Adding strictly correlated electrons to 6 sites of a triangular lattice

A finite lattice model has any number of electrons, at most one per site. Along two unit vectors at 60°, the sites are A (0,0), B (1,1), C (6,0), D (4,1), E (5,1), F (4,2):

  A           C
     B     D E
            F

The Coulomb pair energy 100/r is rounded to w = 100, 58, 50, 33, 28, 25, 22, 19, 18, 17 at squared distances r² = 1, 3, 4, 9, 13, 16, 21, 28, 31, 36. For 0 ≤ x ≤ 0.8 the mean occupations are ρ = A 0.6, B 0.4, C 0.7, D 0.2 + x, E x, F 0.5. A plan is a mixture of configurations (lists of occupied sites) with these means, and V(x) is the least mean repulsion of any plan.

The pair energies are
   B  C  D   E   F
A 58 17 22  18  19
B    22 33  25  28
C       58 100  50
D          100 100
E              100

Lower bounds. For a potential u on the sites, let c be the least of repulsion minus summed u over the 64 configurations. Averaging over a plan gives V(x) ≥ c + Σ u_i ρ_i(x), a line of slope u_D + u_E. Each u below is optimal at the stated x, and a configuration that attains c is in brackets.
1. At x = 0, u = (36, 47, 69, 80, 72, 75) has c = 86 − 180 = −94 (ACF) and Σuρ = 142.2 + 152x, so V ≥ 48.2 + 152x.
2. At x = 0.8, u = (59, 82, 180, 237, 273, 224) has c = 315 − 749 = −434 (ACDE) and Σuρ = 353.6 + 510x, so V ≥ −80.4 + 510x.
3. Lines 1 and 2 cross at x ≈ 0.36, where u = (58, 72, 173, 180, 216, 169) has c = 266 − 580 = −314 (ACDF) and Σuρ = 305.2 + 396x, so V ≥ −8.8 + 396x.
4. Lines 1 and 3 cross at x ≈ 0.23, where u = (40, 54, 78, 129, 121, 118) has c = 97 − 247 = −150 (ACD) and Σuρ = 185 + 250x, so V ≥ 35 + 250x.
5. Lines 2 and 3 cross at x ≈ 0.63, where u = (58, 79, 178, 189, 227, 178) has c = 315 − 652 = −337 (ACDE) and Σuρ = 317.8 + 416x, so V ≥ −19.2 + 416x.
6. Lines 1 and 4 cross at x ≈ 0.13, where u = (39, 53, 78, 89, 81, 78) has c = 97 − 206 = −109 (ACD) and Σuρ = 156 + 170x, so V ≥ 47 + 170x.
7. Lines 3 and 5 cross at x = 0.52, where u = (58, 76, 173, 184, 222, 175) has c = 266 − 590 = −324 (ACDF) and Σuρ = 310.6 + 406x, so V ≥ −13.4 + 406x.
8. Lines 2 and 5 cross at x ≈ 0.65, where u = (59, 80, 178, 233, 271, 222) has c = 315 − 741 = −426 (ACDE) and Σuρ = 349.6 + 504x, so V ≥ −76.4 + 504x.
9. Lines 1 and 6 cross at x ≈ 0.07, where u = (39, 50, 75, 86, 78, 75) has c = 97 − 200 = −103 (ACD) and Σuρ = 150.6 + 164x, so V ≥ 47.6 + 164x.
10. Lines 3 and 7 cross at x = 0.46, where u = (58, 76, 173, 184, 218, 171) has c = 266 − 586 = −320 (ACDF) and Σuρ = 308.6 + 402x, so V ≥ −11.4 + 402x.
11. Lines 5 and 7 cross at x = 0.58, where u = (58, 76, 175, 186, 224, 175) has c = 315 − 643 = −328 (ACDE) and Σuρ = 312.4 + 410x, so V ≥ −15.6 + 410x.
12. Lines 3 and 10 cross at x ≈ 0.43, where u = (58, 74, 173, 182, 216, 169) has c = 266 − 582 = −316 (ACDF) and Σuρ = 306.4 + 398x, so V ≥ −9.6 + 398x.

Upper bounds. At both ends, and wherever the highest line changes, a plan attains it:
x = 0: 0.4 ACF + 0.3 BC + 0.2 AD + 0.1 BF costs 0.4·86 + 0.3·22 + 0.2·22 + 0.1·28 = 48.2.
Lines 1 and 9, x = 0.6/12 = 0.05: 0.5 ACF + 0.2 BC + 0.15 BD + 0.1 AD + 0.05 BE costs 0.5·86 + 0.2·22 + 0.15·33 + 0.1·22 + 0.05·25 = 55.8.
Lines 9 and 6, x = 0.6/6 = 0.1: 0.5 ACF + 0.2 BD + 0.1 ACD + 0.1 BC + 0.1 BE costs 0.5·86 + 0.2·33 + 0.1·97 + 0.1·22 + 0.1·25 = 64.
Lines 6 and 4, x = 12/80 = 0.15: 0.4 ACF + 0.2 ACD + 0.15 BD + 0.15 BE + 0.1 BCF costs 0.4·86 + 0.2·97 + 0.15·33 + 0.15·25 + 0.1·100 = 72.5.
Lines 4 and 3, x = 43.8/146 = 0.3: 0.4 BCF + 0.3 ADE + 0.2 ACD + 0.1 ACF costs 0.4·100 + 0.3·140 + 0.2·97 + 0.1·86 = 110.
Lines 3 and 12, x = 0.8/2 = 0.4: 0.3 ADE + 0.3 BCF + 0.2 ACDF + 0.1 ACD + 0.1 BCE costs 0.3·140 + 0.3·100 + 0.2·266 + 0.1·97 + 0.1·147 = 149.6.
Lines 12 and 10, x = 1.8/4 = 0.45: 0.3 ACDF + 0.3 ADE + 0.2 BCF + 0.15 BCE + 0.05 BCD costs 0.3·266 + 0.3·140 + 0.2·100 + 0.15·147 + 0.05·113 = 169.5.
Lines 10 and 7, x = 2/4 = 0.5: 0.4 ACDF + 0.2 ADE + 0.2 BCE + 0.1 BCF + 0.1 BDE costs 0.4·266 + 0.2·140 + 0.2·147 + 0.1·100 + 0.1·158 = 189.6.
Lines 7 and 11, x = 2.2/4 = 0.55: 0.45 ACDF + 0.2 BCE + 0.2 BDE + 0.1 ADE + 0.05 ACEF costs 0.45·266 + 0.2·147 + 0.2·158 + 0.1·140 + 0.05·304 = 209.9.
Lines 11 and 5, x = 3.6/6 = 0.6: 0.4 ACDF + 0.3 BDE + 0.1 ACDE + 0.1 ACEF + 0.1 BCE costs 0.4·266 + 0.3·158 + 0.1·315 + 0.1·304 + 0.1·147 = 230.4.
Lines 5 and 8, x = 57.2/88 = 0.65: 0.35 ACDF + 0.3 BDE + 0.2 ACDE + 0.1 BCEF + 0.05 ACEF costs 0.35·266 + 0.3·158 + 0.2·315 + 0.1·325 + 0.05·304 = 251.2.
Lines 8 and 2, x = 4/6 = 2/3: 1/3 ACDF + 4/15 BDE + 7/30 ACDE + 2/15 BCEF + 1/30 ADEF costs (1/3)·266 + (4/15)·158 + (7/30)·315 + (2/15)·325 + (1/30)·359 = 259.6.
x = 0.8: 0.4 BCDE + 0.3 ADEF + 0.2 ACDF + 0.1 ACDE costs 0.4·338 + 0.3·359 + 0.2·266 + 0.1·315 = 327.6.
Mixing neighbouring plans attains it in between, so V is exact throughout. Its greatest sag below its end-to-end chord is 42.98, and relative to that the largest gap was 71% with 2 lines, 23% with 3, 5.0% with 4, 2.8% with 5, 1.4% with 6, 0.47% with 7 or 8, 0.37% with 9, 0.28% with 10 and 0.16% with 11.

At a kink two potentials are optimal, so their difference stops a combination of counts n from fluctuating:
x | slope | in every optimal plan
0.05 | 152 → 164 | 2n(CDE) + n(AB) = 3
0.1 | 164 → 170 | n(BCDEF) = 2
0.15 | 170 → 250 | 40n(DEF) + n(AB) = 41
0.3 | 250 → 396 | 95n(CE) + 51n(DF) + 18n(AB) = 164, and also n(CE) = 1
0.4 | 396 → 398 | n(BD) = 1
0.45 | 398 → 402 | n(BDEF) = 2
0.5 | 402 → 406 | n(EF) = 1
0.55 | 406 → 410 | n(CDE) = 2
0.6 | 410 → 416 | n(BCDEF) = 3
0.65 | 416 → 504 | 44n(DEF) + n(AB) = 89
2/3 | 504 → 510 | 2n(D) + n(BCEF) = 4
For any bias b between 250 and 396, V(x) − bx is least at x = 0.3. Of the slope's overall rise of 358, the kink where the total number is sharp carries 146 at x = 0.3 (three electrons).